Bottom of the lowest band, from local energies, in a rectangular lattice with plane group pg

A particle in the infinite continuum has H = −∇² + V, where

V = 0.2 C₁ + 0.2 C₂ + 0.1 C₃
C₁ = cos x
C₂ = sin x cos y
C₃ = sin 2x sin y

The coordinates are the phases bᵢ·r of the cell's reciprocal basis, so ∇² = ∂x² + 1.5∂y², with energies in units of ħ²b₁²/2m. Reciprocal vectors G = (h, j) have integer entries, and |G|² = h² + 1.5j². Bound the least energy E₀, which is measured from V's mean.

Bounds are rounded outwards (lower ones down, upper ones up). Percentages come from the printed numbers.

Term by term V ≥ −(0.2×1 + 0.2×1 + 0.1×1) = −0.5, and subdividing the cell proves V ≥ v = −0.316. To improve on E₀ ≥ −0.316, write H = (∇ + ∇S)†·(∇ + ∇S) + ε, with S real and periodic. Here ε = V + ∇²S − |∇S|² is the local energy of exp(−S). The first term is nonnegative and annihilates exp(−S), so min ε ≤ E₀ ≤ max ε (Barta).

Build S from C₁, C₂ and C₃. Each symmetrized wave C below has −∇²C = tC, so its coefficient in ∇Cᵢ·∇Cⱼ is that in CᵢCⱼ times (tᵢ + tⱼ − t)/2.

wave | t | size at most
C₁ | 1 | 1
C₂ | 2.5 | 1
C₃ | 5.5 | 1
C₄ = sin x sin y | 2.5 | 1
C₅ = cos 2x | 4 | 1
C₆ = sin 2x cos y | 5.5 | 1
C₇ = cos 2y | 6 | 1
C₈ = cos x sin 2y | 7 | 1
C₉ = cos 2x cos 2y | 10 | 1
C₁₀ = sin 3x sin y | 10.5 | 1
C₁₁ = cos 3x sin 2y | 15 | 1
C₁₂ = cos 4x | 16 | 1
C₁₃ = cos 4x cos 2y | 22 | 1

C₁² = 1/2 + (1/2) C₅, so |∇C₁|² = 1/2 − (1/2) C₅
C₁C₂ = (1/2) C₆, so ∇C₁·∇C₂ = −(1/2) C₆
C₁C₃ = (1/2) C₄ + (1/2) C₁₀, so ∇C₁·∇C₃ = C₄ − C₁₀
C₂² = 1/4 − (1/4) C₅ + (1/4) C₇ − (1/4) C₉, so |∇C₂|² = 5/8 − (1/8) C₅ − (1/8) C₇ + (5/8) C₉
C₂C₃ = (1/4) C₈ − (1/4) C₁₁, so ∇C₂·∇C₃ = (1/8) C₈ + (7/8) C₁₁
C₃² = 1/4 − (1/4) C₇ − (1/4) C₁₂ + (1/4) C₁₃, so |∇C₃|² = 11/8 − (5/8) C₇ + (5/8) C₁₂ − (11/8) C₁₃

For S = s₁C₁ + s₂C₂ + s₃C₃, ε has mean −0.5 s₁² − 0.625 s₂² − 1.375 s₃², and its terms include C₁ times 0.2 − s₁, C₂ times 0.2 − 2.5 s₂ and C₃ times 0.1 − 5.5 s₃.

The coefficients 0.2, 0.08 and 1/55 would make ∇²S cancel V. Tuned for a term-by-term estimate, S = 0.2 C₁ + 0.08 C₂ + 0.018 C₃ gives
ε = −0.0244455 + 0.001 C₃ − 0.0072 C₄ + 0.0208 C₅ + 0.016 C₆ + 0.0010025 C₇ − 0.00036 C₈ − 0.004 C₉ + 0.0072 C₁₀ − 0.00252 C₁₁ − 0.0002025 C₁₂ + 0.0004455 C₁₃.
The waves add up to at most 0.06074 in size, so E₀ ≥ −0.0852.

Tuned for the true minimum, S = 0.16 C₁ + 0.075 C₂ + 0.019 C₃ gives
ε = −0.016812 + 0.04 C₁ + 0.0125 C₂ − 0.0045 C₃ − 0.00608 C₄ + 0.013503125 C₅ + 0.012 C₆ + 0.00092875 C₇ − 0.00035625 C₈ − 0.003515625 C₉ + 0.00608 C₁₀ − 0.00249375 C₁₁ − 0.000225625 C₁₂ + 0.000496375 C₁₃.
At (π/2, π/2), ε ≈ −0.0476, and subdivision proves −0.0529 ≤ ε ≤ 0.043 everywhere.

Since min ε is concave in S, it can be maximized numerically, and then proved by subdivision. The listed waves join S in order of their terms' sizes in the last ε above. The shortfall is measured from the upper end of −0.02402810 ≤ E₀ ≤ −0.02402809, which Ritz's method and a Schur complement give in 427 fully symmetric functions (the ground state is positive, so it has that symmetry).

waves in S | rounded coefficients of C₁, C₂, C₃ | E₀ ≥ | relative shortfall | time
C₁, C₂ and C₃ | 0.16, 0.075, 0.019 | −0.0519 | 116% | 45 ms
+ C₅, C₆ | 0.20, 0.079, 0.017 | −0.0365 | 52% | 64 ms
+ C₄, C₉, C₁₀ | 0.20, 0.079, 0.018 | −0.0286 | 19% | 78 ms
+ C₇, C₈, C₁₁, C₁₂, C₁₃ | 0.20, 0.080, 0.018 | −0.0262 | 9.0% | 0.1 s
+ 13 more from the previous row's ε | 0.20, 0.080, 0.018 | −0.0252 | 4.9% | 0.2 s

Second-order perturbation theory gives −0.2²×(1/2)/1 − 0.2²×(1/4)/2.5 − 0.1²×(1/4)/5.5 ≈ −0.02445, which is provably too low, by about 1.8% of |E₀|.

Scale V by λ, and compare the first row's bound and relative shortfall with those of the Schur complement on the 7 functions of least t, which lowers λV among the rest to a floor proved afresh for each λ. Barta's bounds use the unrounded coefficients.

λ | E₀ at most | floor of λV | rounded coefficients in S | Barta | Schur
1 | −0.02402809 | −0.316 | 0.16, 0.075, 0.019 | −0.0519 (116%) | −0.02402828 (0.00079%)
4 | −0.31914 | −1.27 | 0.41, 0.24, 0.071 | −0.474 (49%) | −0.31928 (0.044%)
16 | −2.519 | −5.05 | 0.82, 0.60, 0.24 | −3.01 (19%) | −2.561 (1.7%)

The Schur bound is the higher at each of these depths.